Stretching zero-point energy of 1-chloro-2-methylpropene

Consider the 7 bonds to hydrogen of 1-chloro-2-methylpropene (SMILES CC(C)=CCl), leaving out all other motion: 1 is C–H (1.092 Å, a = 1.93 Å⁻¹); 2 and 3 are C–H (1.104 Å, a = 1.95 Å⁻¹); 4 is C–H (1.100 Å, a = 1.93 Å⁻¹); 5 and 6 are C–H (1.104 Å, a = 1.95 Å⁻¹); 7 is C–H (1.097 Å, a = 1.92 Å⁻¹). With Δrᵢ a bond's extension and aᵢ its Morse parameter, let xᵢ = aᵢΔrᵢ ∈ ℝ, pᵢ = −i∂/∂xᵢ and yᵢ = 1 − exp(−xᵢ). Wilson's kinetic matrix and B3LYP/def2-SVP force constants, rounded and without couplings under 0.4%, give symmetric matrices g and f. In cm⁻¹, H = p·gp + y·fy, with

p·gp = 67.5(p₁² + p₄²) + 68.9(p₂² + p₃² + p₅² + p₆²) + 66.8p₇² − 3(p₂p₃ + p₅p₆) − 3.3(p₂p₄ + p₃p₄ + p₅p₇ + p₆p₇),
y·fy = 38100y₁² + 34200(y₂² + y₃²) + 36000y₄² + 34300(y₅² + y₆²) + 37200y₇² + 520y₂y₃ + 290(y₂y₄ + y₃y₄) + 500y₅y₆.

Bound its lowest eigenvalue E. All claims are about this model, not about experiment.

Bounds, including any figure marked "at least", are rounded outwards (lower ones down, upper ones up); within lower bounds, ε and d·η/2 are rounded up, and the bonds' energies down. The percentages below come from the printed numbers.

Uncoupled, each bond would be a Morse oscillator with energy √(gᵢᵢfᵢᵢ) − gᵢᵢ/4, in all 1586.7927 + 2·1517.8255 + 1541.9707 + 2·1520.0681 + 1559.6756 = 10764.2262. Since |2gᵢⱼpᵢpⱼ| ≤ ε(gᵢᵢpᵢ² + gⱼⱼpⱼ²) for ε = |gᵢⱼ|/√(gᵢᵢgⱼⱼ), and likewise for f, paying for the cross terms leaves the shares (1, 0.953, 0.953, 0.95, 0.953, 0.953, 0.95) of the gᵢᵢ and (1, 0.987, 0.987, 0.99, 0.992, 0.992, 1) of the fᵢᵢ. So E ≥ 1586.79 + 2·1472.35 + 1495.72 + 2·1478.3 + 1520.59 = 10504.4, and with one quantum in bond 2 the next level is at least 13350.62.

Completing a square with any vector field F(x) gives p·gp ≥ div F − F·g⁻¹F. Take F = N(y − η) for a matrix N with diagonal d, so that div F = Σdᵢ(1 − yᵢ), and put η = f⁻¹d/2. What remains is a quadratic form, and

E ≥ tr N − d·η/2 whenever f − Nᵀg⁻¹N ⪰ 0.

For N = diag(1603.6, 1508, 1508, 1527.1, 1506.6, 1506.6, 1538) that matrix has the pivots 3.22, 1160, 961, 4.26, 1320, 1140, 8.68, and E ≥ 10697.9 − 114.55. The choice N = √(gf) makes the matrix vanish. Its trace is half the sum of the harmonic frequencies 3025.8, 3028.1, 3091.5, 3096.5, 3138.6, 3175.7, 3207.3, which before their rounding is at least 10881.821. It has d = (1603.67, 1534.73, 1534.73, 1558.53, 1537.01, 1537.01, 1576.14) and η = (0.0210, 0.0222, 0.0222, 0.0215, 0.0222, 0.0222, 0.0212), whose unrounded values give d·η/2 ≤ 118.525.

From above, take the product of exp(−bᵢ(1 − mᵢ)xᵢ + bᵢyᵢ), with b = (23.76, 22.28, 22.28, 23.09, 22.31, 22.31, 23.6) and means ⟨y⟩ = m = (0.021, 0.0222, 0.0222, 0.0215, 0.0222, 0.0222, 0.0212). Its energy is 5323.17 (kinetic) + 5323.38 (variances) + 118.46 (m·fm). Ritz's method multiplies it by polynomials in y. Each distance below is to the best opposite bound, 10763.310427 or 10763.310429, relative to the anharmonic correction 118.525.

method | bound | distance | time
N diagonal | ≥ 10583.35 | 152% | 40 ms
N on bonds that meet (19 entries) | ≥ 10763.296 | 0.012% | 40 ms
N full (49 entries) | ≥ 10763.296 | 0.012% | 20 ms
degree 0 (1 function) | ≤ 10765.1 | 1.5% | 50 ms
degree 2 (36 functions) | ≤ 10763.337 | 0.022% | 50 ms
degree 4 (330 functions) | ≤ 10763.310476 | 4.1×10⁻⁵% | 80 ms
degree 6 (1716 functions) | ≤ 10763.310429 | 1.7×10⁻⁶% | 200 ms

Temple's inequality, with the variance 0.002896 at degree 6 and the next level's bound 13350.62, gives E ≥ 10763.310427. That beats the full N. So 10763.310427 ≤ E ≤ 10763.310429 for 1-chloro-2-methylpropene, and the uncoupled value is too high by at least 0.91.

Forcing some entries of N to zero, and maximizing its trace again, shows what the 5 kinds of pair with the largest |NᵢⱼNⱼᵢ| are worth; the loss is the fall in the lower bound. Couplings are relative to the geometric mean of the diagonal, and the correlation of the y's is the Ritz state's.

pairs | bonds | in g | in f | correlation | loss
(5,7) (6,7) | C–H, C–H | −0.024 | 0 | −0.012 | 53
(2,4) (3,4) | C–H, C–H | −0.024 | 0.004 | −0.014 | 43
(5,6) | C–H, C–H | −0.022 | 0.007 | −0.014 | 22
(2,3) | C–H, C–H | −0.022 | 0.008 | −0.015 | 21
(1,2) (1,3) | C–H, C–H | 0 | 0 | 0.000 | <0.3

For other masses, recalculate the full N, and the Ritz value at degree 6 with b and m adapted to the new g. A deuteron on bond 1 makes g₁₁ = 36.37 and 10344.568 ≤ E ≤ 10344.582. A deuteron on bond 2 makes g₂₂ = 37.12 and 10362.545 ≤ E ≤ 10362.560. A deuteron on bond 4 makes g₄₄ = 36.37 and 10356.131 ≤ E ≤ 10356.146. A deuteron on bond 5 makes g₅₅ = 37.12 and 10361.998 ≤ E ≤ 10362.013. A deuteron on bond 7 makes g₇₇ = 35.99 and 10351.435 ≤ E ≤ 10351.450. In this model deuterium therefore prefers bond 1 (C–H), by at least 6.8 cm⁻¹.

Gaps and ratios use the printed bounds unless stated. Intermediate decimals and uncertified values are each rounded from full precision. The final lower bound is from Temple's inequality.